Be³⁺ in a slab of width 8 and in an electric field of 0.1, m = 2: a lower bound from the local energy, built term by term

An electron moves at distance r from a nucleus of charge 4 fixed at the origin. An electric field of 0.1 is parallel to z. A hard wall confines it to −4 ≤ z ≤ 4. E is the lowest level with angular momentum 2 about the z axis. In atomic units
  H = −∇²/2 + V, with V = z/10 − 4/r.
A large variational calculation gives E ≈ −0.908066 (computed). The task is to prove a lower bound without a basis set.

The configurations are |z| ≤ r with −4 ≤ z ≤ 4. The lowest state is unique and has no nodes beyond those that its symmetry forces, so it is χ times a function of r and z, where χ = (x + iy)². As ∇²χ = 0, ∇²(χf) = χΔf, where Δf = ∇²f + 2∇χ·∇f/χ. Then
  |∇r|² = 1, |∇z|² = 1, ∇r·∇z = z/r, Δr = 6/r, Δz = 0.

The local energy of φ = χ exp(−S) is
  W = Hφ/φ = V + ΔS/2 − |∇S|²/2.
For any state ψ of this form, integration by parts gives ⟨ψ|H − W|ψ⟩ = ∫|∇ψ − ψ∇φ/φ|²/2 ≥ 0, so E ≥ inf W (Barta's inequality). Here S must be finite inside the region. It may have cusps, but no kink across a surface, which would add a delta function to W. W is concave in the coefficients of S, so optimizing them is a convex problem with one constraint for each configuration, and only a few constraints are active. Adding a multiple of f to S changes W at the rate Δf/2 − ∇S·∇f. It can raise the best bound by at most its coefficient times the sum of these rates, weighted by the active constraints' Lagrange multipliers. Limits are for ε → 0⁺. Where W diverges, the constraint is that its leading coefficient is not negative, and the rates are those of that coefficient. The rates use the printed coefficients. Multipliers and optimized values are only computed. The multipliers add up to 1, apart from those where W diverges, and negligible ones are left out. “Proved” means that W ≥ the bound, with its denominators cleared, was verified rigorously for all configurations by Bernstein subdivision. Proved bounds are rounded down, and the gaps and their percentages come from the bounds and E as printed.

Start with S = αr + βz + γ ln(4 + z) + δ ln(4 − z), for which
  W = (3α − 4)/r − α²/2 + z/10 − γ/(2(4 + z)²) − δ/(2(4 − z)²) − (β + γ/(4 + z) − δ/(4 − z))²/2 − αz(β + γ/(4 + z) − δ/(4 − z))/r.
With δ = 0, γ = −0.2, β = 0.23 and α = 1.335, E ≥ −1.105 is proved, which leaves a gap of 0.20 to the computed E.
At the optimum, the active constraints are:
  (1) r = 1/ε + 2.6, z = −2.6 (far away, at 90° to +z): multiplier 0.58
  (2) r = 3.4, z = −3.4 (along −z): multiplier 0.23
  (3) r = 0.48, z = 0.48 (along +z): multiplier 0.19
  (4) r = 4, z = 4 − ε (at the wall, along +z): ε²W → −δ²/2 − δ/2, multiplier 0.058
Constraint (1) lies on r = 1/ε − z, where
  W → −α²/2 + z/10 − γ/(2(4 + z)²) − δ/(2(4 − z)²) − (β + γ/(4 + z) − δ/(4 − z))²/2.

Each new term comes from a scan of simple ones, with constants sized from the variational wave function. Every candidate in turn is added, with all the coefficients roughly optimized, and one is picked by how much of the gap it closes, with a penalty for a long Δf. The other candidates shown are sampled afterwards, favouring those that gain, but leaving out any that beat it or nearly tie. Pairs of the candidates shown are tried too, though some may be skipped. A pair is kept only if it looks clearly better than those tried that include the term picked and have no tiny coefficient. The search also tries dropping a term that it added earlier, or changing any constant in it. These tries are reported only when they are adopted.

Round 1. About 55 candidates are tried for a term ηf, including these:
  f = z/(1 + r), Δf = 2z/(1 + r)³ − 8z/(r(1 + r)²).
  f = ln(5 + r + z), Δf = 6/(r(5 + r + z)) − 2/(5 + r + z)² − 2z/(r(5 + r + z)²).
  f = z⁴/(1 + r)², Δf = 12z²/(1 + r)² − 28z⁴/(r(1 + r)³) + 6z⁴/(1 + r)⁴.
  f = ln(2 + r + z), Δf = 6/(r(2 + r + z)) − 2/(2 + r + z)² − 2z/(r(2 + r + z)²).
  f = ln(10 + r − z), Δf = 6/(r(10 + r − z)) − 2/(10 + r − z)² + 2z/(r(10 + r − z)²).
  f = z²/r, Δf = 2/r − 8z²/r³.
  f = z/(3 + r²), Δf = 8r²z/(3 + r²)³ − 18z/(3 + r²)².
With all the coefficients optimized again:
  f | rates at (1), (2), (3), (4) | weighted sum | best η | bound
  z/(1 + r) | 0, 0.24, −2.4, 0 | −0.40 | −0.12 | −1.077
  ln(5 + r + z) | 0, 0.18, 0.48, 0 | 0.13 | 0.34 | −1.075
  z⁴/(1 + r)² | 0, −9.0, −0.071, 0 | −2.1 | −0.10 | −1.061
  ln(2 + r + z) | 0, 0.44, 0.86, 0 | 0.26 | 0.12 | −1.076
  ln(10 + r − z) | 0, −0.13, 0.63, 0 | 0.090 | 4.9 | −0.932
  z²/r | 0, −2.3, −7.8, 0 | −2.0 | −0.056 | −1.062
  z/(3 + r²) | 0, 0.035, −0.80, 0 | −0.14 | −0.64 | −1.068
Keep ln(10 + r − z), so that S = αr + βz + γ ln(4 + z) + δ ln(4 − z) + η ln(10 + r − z).
With η = 5, δ = −0.18, γ = −0.1, β = 0.58 and α = 0.91, E ≥ −0.933 is proved, which leaves a gap of 0.025.
At the optimum, the active constraints are:
  (1) r = 2.08, z = 0.12 (at 87° to +z): multiplier 0.724
  (2) r = 3.78, z = −2.95 (at 141° to +z): multiplier 0.27
  (3) r = 3.4, z = 3.4 (along +z): multiplier 0.004
  (4) r = 3.2, z = −3.2 (along −z): multiplier 0.002
Constraint (3) lies on r = z, where
  W = (30α + 3η − 40)/(10z) + z/10 − γ/(2(4 + z)²) − δ/(2(4 − z)²) − (α + β + γ/(4 + z) − δ/(4 − z))²/2.

Round 2. About 50 candidates are tried for a term ζf, including these:
  f = z/(3 + r²).
  f = ln(20 + r² − z²), Δf = 12/(20 + r² − z²) − 4r²/(20 + r² − z²)² + 4z²/(20 + r² − z²)².
  f = z²/r.
  f = ln(3 + r), Δf = 6/(r(3 + r)) − 1/(3 + r)².
  f = z/(10 + r²), Δf = 8r²z/(10 + r²)³ − 18z/(10 + r²)².
  f = z³/(10 + r), Δf = 6z/(10 + r) − 12z³/(r(10 + r)²) + 2z³/(10 + r)³.
With all the coefficients optimized again:
  f | rates at (1), (2), (3), (4) | weighted sum | best ζ | bound
  z/(3 + r²) | −0.038, 0.021, −0.022, 0.065 | −0.022 | −0.18 | −0.9288
  ln(20 + r² − z²) | 0.0057, 0.078, 0.3, 0.3 | 0.027 | 0.44 | −0.9252
  z²/r | 0.45, −0.89, −2.7, −2.0 | 0.071 | 0.011 | −0.9317
  ln(3 + r) | 0.0010, −0.048, −0.15, −0.030 | −0.013 | −0.68 | −0.9249
  z/(10 + r²) | −0.019, 0.024, −0.044, 0.054 | −0.0073 | −1.0 | −0.9272
  z³/(10 + r) | 0.029, 0.81, −3.8, 1.8 | 0.23 | 0.039 | −0.9261
Keep ln(3 + r), so that S = αr + βz + γ ln(4 + z) + δ ln(4 − z) + η ln(10 + r − z) + ζ ln(3 + r).
With ζ = −0.7, η = 6, δ = −0.15, γ = −0.19, β = 0.697 and α = 0.97, E ≥ −0.9254 is proved, which leaves a gap of 0.017.
At the optimum, the active constraints are:
  (1) r = 2.26, z = 0.01 (at 90° to +z): multiplier 0.732
  (2) r = 6.2, z = −2.5 (at 114° to +z): multiplier 0.12
  (3) r = 3.1, z = −3.1 (along −z): multiplier 0.12
  (4) r = 0.4, z = −0.4 (along −z): multiplier 0.02
  (5) r = 3.4, z = 3.4 (along +z): multiplier 0.008
Constraint (3) lies on r = −z, where
  W = (4 − 3α)/z + z/10 − 3ζ/(z(3 − z)) − ζ/(2(3 − z)²) − γ/(2(4 + z)²) − δ/(2(4 − z)²) − 3η/(2z(5 − z)) − η/(2(5 − z)²) − (α − β + ζ/(3 − z) − γ/(4 + z) + δ/(4 − z) + η/(5 − z))²/2.

Round 3. About 45 candidates are tried for a term κf, including these:
  f = z⁴/(1 + r)².
  f = r² − z², Δf = 12. It makes ε²W → −2κ² at r = 1/ε, z = 0, so κ = 0.
  f = 1/(1 + r + z), Δf = −6/(r(1 + r + z)²) + 4/(1 + r + z)³ + 4z/(r(1 + r + z)³).
  f = r², Δf = 14. It makes ε²W → −2κ² at r = 1/ε, z = 0, so κ = 0.
  f = z³/(1 + r), Δf = 6z/(1 + r) − 12z³/(r(1 + r)²) + 2z³/(1 + r)³.
One more from the sample is left out, because its weighted sum of rates is unreliable.
With all the coefficients optimized again:
  f | rates at (1), (2), (3), (4), (5) | weighted sum | best κ | bound
  z⁴/(1 + r)² | 0.000056, 0.50, −6.4, 0.049, −11 | −0.79 | −0.011 | −0.9207
  1/(1 + r + z) | 0.076, 0.030, −0.97, −7.5, 0.053 | −0.21 | −0.054 | −0.9222
  z³/(1 + r) | 0.0092, −0.56, 6.5, −0.019, −11 | 0.63 | 0.011 | −0.9204
Keep z³/(1 + r), so that S = αr + βz + γ ln(4 + z) + δ ln(4 − z) + η ln(10 + r − z) + ζ ln(3 + r) + κz³/(1 + r).
With κ = 0.011, ζ = −0.6, η = 5.3, δ = 0, γ = −0.38, β = 0.722 and α = 1.005, E ≥ −0.9207 is proved, which leaves a gap of 0.013.
At the optimum, the active constraints are:
  (1) r = 2.21, z = −0.16 (at 94° to +z): multiplier 0.764
  (2) r = 5, z = −2.1 (at 115° to +z): multiplier 0.14
  (3) r = 3.2, z = −3.2 (along −z): multiplier 0.06
  (4) r = 3, z = 3 (along +z): multiplier 0.03
  (5) r = 0.2, z = −0.2 (along −z): multiplier 0.006
  (6) r = 4, z = 4 − ε (at the wall, along +z): ε²W → −δ²/2 − δ/2, multiplier 0.024

Round 4. About 45 candidates are tried for a term νf, including these:
  f = 1/(1 + r − z), Δf = −6/(r(1 + r − z)²) + 4/(1 + r − z)³ − 4z/(r(1 + r − z)³).
  f = z⁴/(3 + r)², Δf = 12z²/(3 + r)² − 28z⁴/(r(3 + r)³) + 6z⁴/(3 + r)⁴.
  f = z/(30 + r²), Δf = 8r²z/(30 + r²)³ − 18z/(30 + r²)².
  f = rz, Δf = 8z/r. It makes ε²W → −ν²/2 at r = 1/ε, z = 0, so ν = 0.
With all the coefficients optimized again:
  f | rates at (1), (2), (3), (4), (5), (6) | weighted sum | best ν | bound
  1/(1 + r − z) | 0.043, 0.018, 0.038, −1, −5.0, 0 | −0.022 | −0.017 | −0.9202
  z⁴/(3 + r)² | 0.0057, 0.24, −3.3, −3.7, 0.016, 0 | −0.27 | −0.021 | −0.9172
  z/(30 + r²) | −0.0025, 0.0022, 0.031, −0.038, 0.042, 0 | −0.00063 | −1.5 | −0.9199
Keep z⁴/(3 + r)², so that S = αr + βz + γ ln(4 + z) + δ ln(4 − z) + η ln(10 + r − z) + ζ ln(3 + r) + κz³/(1 + r) + νz⁴/(3 + r)².
With ν = −0.02, κ = 0.012, ζ = −0.6, η = 5.5, δ = 0, γ = −0.528, β = 0.7732 and α = 0.988, E ≥ −0.9175 is proved, which leaves a gap of 0.0094.

So far, S = 0.988r + 0.7732z − 0.528 ln(4 + z) + 5.5 ln(10 + r − z) − 0.6 ln(3 + r) + 0.012z³/(1 + r) − 0.02z⁴/(3 + r)²
gives E ≥ −0.9175. The gap is 4.8% of the first one. Optimized, all the terms give −0.9172, and leaving out one that was added earlier would give:
  without ln(10 + r − z): −0.980
  without ln(3 + r): −0.9248
  without z³/(1 + r): −0.9208

The search went further. Those steps are left out, as each gained little or was not proved, but they did lead to a better bound. The best one proved is E ≥ −0.9164, which leaves a gap of 0.0083, and comes from
  S = 1.005r + 0.815z − 0.79 ln(4 + z) − 0.02 ln(4 − z) + 5.3 ln(10 + r − z) − 0.6 ln(3 + r) + 0.015z³/(1 + r) − 0.06z⁴/(3 + r)² − 0.03 ln(3 + z²).